Is there a gap in a qubit chain with the moves 0101 ↔ 1100 and 0111 ↔ 1011?

Each site of an infinite chain has the states |0⟩, |1⟩, and H = Σhᵢ, where hᵢ acts on 4 consecutive sites as P₁ + P₂ + 2P₃, with orthogonal projectors on
P₁: |0101⟩ − |1100⟩
P₂: 3|0111⟩ − 2|1011⟩
P₃: the span of |0100⟩, |1010⟩
Bound Δ, the infimum of the positive spectrum over all finite defects and domain walls between zero-energy states.

All bounds are rounded outwards (lower ones down, upper ones up). The percentage width comes from the printed bounds, as does the percentage after “at least”, which is rounded down.

The moves conserve the count N(1). Up to period 3, the repeating patterns on which no term acts are 0 and 1.

Upper bounds. H maps a finite defect in such patterns only to other shapes and positions of it, and any positive level among these is at least Δ (z is the Bloch phase per step, tried at ±1). A search of hundreds of defects for low levels gave these examples:
- …000 1 000… cannot move. On it H = 2.
- …111 000… and …111 0101 000… form a closed class, which stays in place. On it 2H = [[1,−1], [−1,13]]. Here the lowest level is (7 − √37)/2 ≤ 0.4587.
- …111 0 111… only hops, in steps of 1. On it 13H = 13 − 6z − 6z⁻¹. At z = 1 this is 1/13.

On 5 sites, h₁+h₂ splits the strings on which it acts into connected classes:
00100 (and 3 more with this spectrum): 2
00101 01100 (and 1 more with this spectrum): [[1,−1], [−1,1]]/2, eigenvalues 0, 1
00111 01011 11001: [[18,−12,0], [−12,21,−13], [0,−13,13]]/26, characteristic polynomial x(13x² − 26x + 11), eigenvalues 0, (13 − √26)/13, (13 + √26)/13
01010 11000 (and 1 more with this spectrum): [[5,−1], [−1,1]]/2, characteristic polynomial x² − 3x + 1, eigenvalues (3 − √5)/2, (3 + √5)/2
01111 10111 11011: [[9,−6,0], [−6,13,−6], [0,−6,4]]/13, eigenvalues 0, 7/13, 19/13
10100: 4

On 7 sites, h₁+h₂+h₃+h₄ has these lowest classes:
the 9 strings connected to 0011101: eigenvalues 0.0318, 0.372, 0.448, 0.776, …
the 11 strings connected to 0011111: eigenvalues 0.119, 0.319, 0.391, 0.428, …
0100111 0101011 0111001 1000111 1001011 1011001 1100011: [[70,−12,0,0,0,0,0], [−12,86,−13,0,0,0,−13], [0,−13,31,0,0,−12,0], [0,0,0,18,−12,0,0], [0,0,0,−12,21,−13,0], [0,0,−12,0,−13,21,0], [0,−13,0,0,0,0,13]]/26, eigenvalues 0.0399, 0.397, 0.581, 1.16, …
0111110 1011110 1101110 1110110: [[9,−6,0,0], [−6,13,−6,0], [0,−6,13,−6], [0,0,−6,4]]/13, characteristic polynomial x(x − 1)(169x² − 338x + 97), eigenvalues 0, (13 − 6√2)/13, 1, (13 + 6√2)/13
0111111 1011111 1101111 1110111 1111011: [[9,−6,0,0,0], [−6,13,−6,0,0], [0,−6,13,−6,0], [0,0,−6,13,−6], [0,0,0,−6,4]]/13, characteristic polynomial x(169x² − 260x + 55)(169x² − 416x + 211), eigenvalues 0, (10 − 3√5)/13, (16 − 3√5)/13, (10 + 3√5)/13, (16 + 3√5)/13
1001110 1010110 1110010: [[18,−12,0], [−12,73,−13], [0,−13,13]]/26, characteristic polynomial (x − 3)(13x² − 13x + 3), eigenvalues (13 − √13)/26, (13 + √13)/26, 3

Lower bounds. Let εₘ be the least nonzero level of m consecutive terms with open ends. Terms more than 3 apart commute, so their products are ≥ 0, and ‖h‖ ≤ 2. Squaring the block and adding its translates, as Knabe did, then gives Δ ≥ (mεₘ − 3² × 2)/(m − 3), which no length below makes positive. More flexibly, a semidefinite program makes Σᵢⱼhᵢhⱼ/(m − |i − j|) − γΣhᵢ/m + Y⊗1 − 1⊗Y ≥ 0 on the block, where Y acts on the excited states of m − 1 terms, within each class of strings that they connect. Over all translates Y cancels and only distant products are missing, so H² ≥ γH and Δ ≥ γ.
m | largest matrix | εₘ ≥ | in the class of | unknowns in Y | γ | seconds
4 | 11 | 0.0318 | 0011101 | 69 | fails (≈ −0.71) | 0.1
5 | 22 | 0.0199 | 00011111 | 270 | fails (≈ −0.21) | 0.2
6 | 38 | 0.0199 | 000111110 | 1002 | fails (≈ −0.033) | 1
7 | 76 | 0.0200 | 0001111101 | 3715 | 0.0769230 | 12
8 | 136 | 0.0345 | 00000011101 | – | not run | 0.3
9 | 262 | 0.0345 | 000000011101 | – | not run | 0.6

What mattered at m = 7. Each version of that inequality is limited by a worst block state (uncertified), whose products at distance 0, 1, … add up to about the best γ, in units of its energy. With Y = 0 it has 10, 33, 1, 15, 41, ≈0, ≈0% of its energy on successive terms, whereas Y forces equal shares.
version | % of its energy in the leading parts of h | products by distance | γ
Y = 0 | P₂: 64, P₃: 35, P₁: 1 | 1.350, 0.095, −0.209, −2.005, 0.003, ≈0, ≈0 | none
no products beyond distance 3 | P₁: 44, P₂: 32, P₃: 24 | 1.234, −0.380, −0.086, −0.807 | none
full | P₂: 100 | 1.0000, −0.9231, ≈0, ≈0, ≈0, ≈0, ≈0 | 0.0769230

So 0.0769230 ≤ Δ ≤ 1/13, a width of under 0.001% of the upper bound. The level ε₉ ≤ 0.0346, with ≈0, ≈0, ≈0, ≈0, 5, 10, 37, 4, 44% of its energy on successive terms (averaged over its degenerate states), lies at least 55% below Δ: the ends put it inside the bulk gap.